Freezing one spin at a time: a lower bound for an 11-site piece of the triangular lattice in the Hubbard model

The sites, with one orbital each, lie on a triangular grid:

 1   2   3   4
   5       6
     7   8   9  10
              11

The 15 nearest-neighbour bonds are 1–2–3–4, 7–8–9–10–11, 1–5, 2–5, 3–6, 4–6, 5–7, 6–8, 6–9 and 9–11. The Hamiltonian is H = −t Σ hᵢⱼ + Σ εᵢnᵢ + U Σ nᵢ↑nᵢ↓, where hᵢⱼ = Σσ (c†ᵢσ cⱼσ + h.c.) hops along a bond. Here t = 1 and U = 2, so energies are in units of t. The site energy εᵢ is −2 on site 6, and 0 elsewhere.

We bound E₀, the lowest energy of this finite lattice model with eight electrons, from below using only 11×11 matrices.

Bounds are rounded outwards (lower ones down, upper ones up), unless marked “about”. Gaps and percentages come from the printed numbers.

The one-electron levels are −3.715, −2.273, −1.910, −1.163, −0.074, 0.412, 0.829, 1, 1.313, 1.663 and 1.918, so eight free electrons close a shell below a gap of 1.089. Minimizing the one-body part and the interaction separately gives about −18.12. From above, the best determinant found gives −15.0375 and a Lanczos vector of spin 0 over 108,900 determinants gives E₀ ≤ −15.4920, a correlation energy of 0.4545.

Every multiplet has a state with four electrons of each spin. Write H = H↑ + H↓, where H↑ has the up spins' one-body terms and half of the interaction. The down electrons don't move in H↑ (a Falicov–Kimball model), so its minimum is found by freezing them on four sites, raising those by 1, and filling the lowest four levels. H↓ has the same minimum. There are 330 patterns, in 246 symmetry classes, and all were bounded in interval arithmetic in 0.01 s. These are the lowest eight and the highest two. A bond is cut if just one of its ends holds a frozen electron.

frozen on | equivalent patterns | bonds cut | moving electrons there | energy ≥
{1, 3, 4, 10} | 2 | 7 | 0.72 | −8.1491
{1, 3, 4, 9} | 1 | 9 | 0.73 | −8.1445
{1, 3, 4, 8} | 1 | 8 | 0.74 | −8.1181
{1, 4, 8, 10} | 2 | 9 | 0.73 | −8.1121
{1, 3, 4, 5} | 1 | 6 | 0.78 | −8.1027
{1, 4, 8, 9} | 1 | 9 | 0.76 | −8.0989
{1, 4, 9, 10} | 2 | 8 | 0.80 | −8.0834
{1, 4, 7, 9} | 1 | 10 | 0.78 | −8.0817
{5, 6, 7, 8} | 1 | 6 | 1.37 | −7.4803
{6, 9, 10, 11} | 1 | 4 | 1.46 | −7.4643

With {1, 3, 4, 10} frozen, the filled levels are −3.567, −2.042, −1.584 and −0.957, and the next is 0.454. Before rounding, the filled levels add up to the table's first energy, so E₀ ≥ 2×(−8.1491) = −16.2982. That closes 69% of the distance from −18.12 to the upper bound and leaves 177% of the correlation energy.

Nothing yet makes the frozen and the moving electrons share one density, as the two spins do at Sᶻ = 0 in any multiplet. Adding Σ wᵢ(nᵢ↑ − nᵢ↓) to H↑ and subtracting it from H↓ leaves H unchanged, and keeps the halves mirror images. A moving electron now pays wᵢ and a frozen one −wᵢ. The table gives mean densities per spin and site for the pattern above, each rounded on its own, and tuned values of w, with w₁ = 0.

equivalent sites | frozen | moving | trial state | w
1 | 1 | 0.17 | 0.30 | 0
2 | 0 | 0.45 | 0.36 | 0.07
3 | 1 | 0.20 | 0.33 | 0.03
4 | 1 | 0.12 | 0.26 | −0.07
5 | 0 | 0.40 | 0.36 | 0.08
6 | 0 | 0.72 | 0.56 | 0.32
7 | 0 | 0.48 | 0.38 | 0.06
8 | 0 | 0.40 | 0.39 | 0.08
9 | 0 | 0.39 | 0.35 | 0.08
10, 11 | 1/2 | 0.33 | 0.36 | 0.07

lowest patterns now | bonds cut | filled levels' sum ≥ | Σw over the pattern | energy ≥
{5, 6, 7, 9} | 9 | −7.2440 | 0.54 | −7.7840
{2, 6, 7, 9} | 11 | −7.2539 | 0.53 | −7.7839
{3, 5, 8, 10} | 11 | −7.5228 | 0.26 | −7.7828
{2, 6, 7, 10} | 11 | −7.2627 | 0.52 | −7.7827
{5, 6, 7, 10} | 9 | −7.2523 | 0.53 | −7.7823
{3, 5, 6, 10} | 10 | −7.2813 | 0.5 | −7.7813

So E₀ ≥ 2×(−7.7840) = −15.5680, and the gap shrinks by 91%, to 17% of the correlation energy. For other U and electron numbers N the same steps give:

U | N | a lowest pattern at w = 0 | bonds cut | E₀ ≥ | with tuned w | E₀ ≤ (determinant)
−4 | 8 | {2, 6, 7, 10} | 11 | −27.723 | −27.158 | −25.498
0.5 | 8 | {1, 3, 4, 9} | 9 | −17.587 | −17.388 | −17.340
4 | 8 | {1, 3, 4, 10} | 7 | −15.146 | −13.934 | −12.111
8 | 8 | {1, 3, 4, 10} | 7 | −13.883 | −12.223 | −9.116
16 | 8 | {1, 3, 4, 10} | 7 | −12.866 | −11.000 | −7.708
2 | 2 | {1} | 2 | −7.427 | −6.956 | −6.877
2 | 4 | {10, 11} | 2 | −11.877 | −11.208 | −10.927
2 | 6 | {4, 7, 8} | 5 | −15.217 | −14.238 | −13.847
2 | 10 | {4, 5, 8, 9, 10} | 10 | −15.196 | −14.391 | −13.524
2 | 12 | {2, 5, 8, 9, 10, 11} | 7 | −12.659 | −11.708 | −10.667
2 | 14 | {2, 3, 5, 7, 9, 10, 11} | 7 | −8.716 | −7.920 | −6.988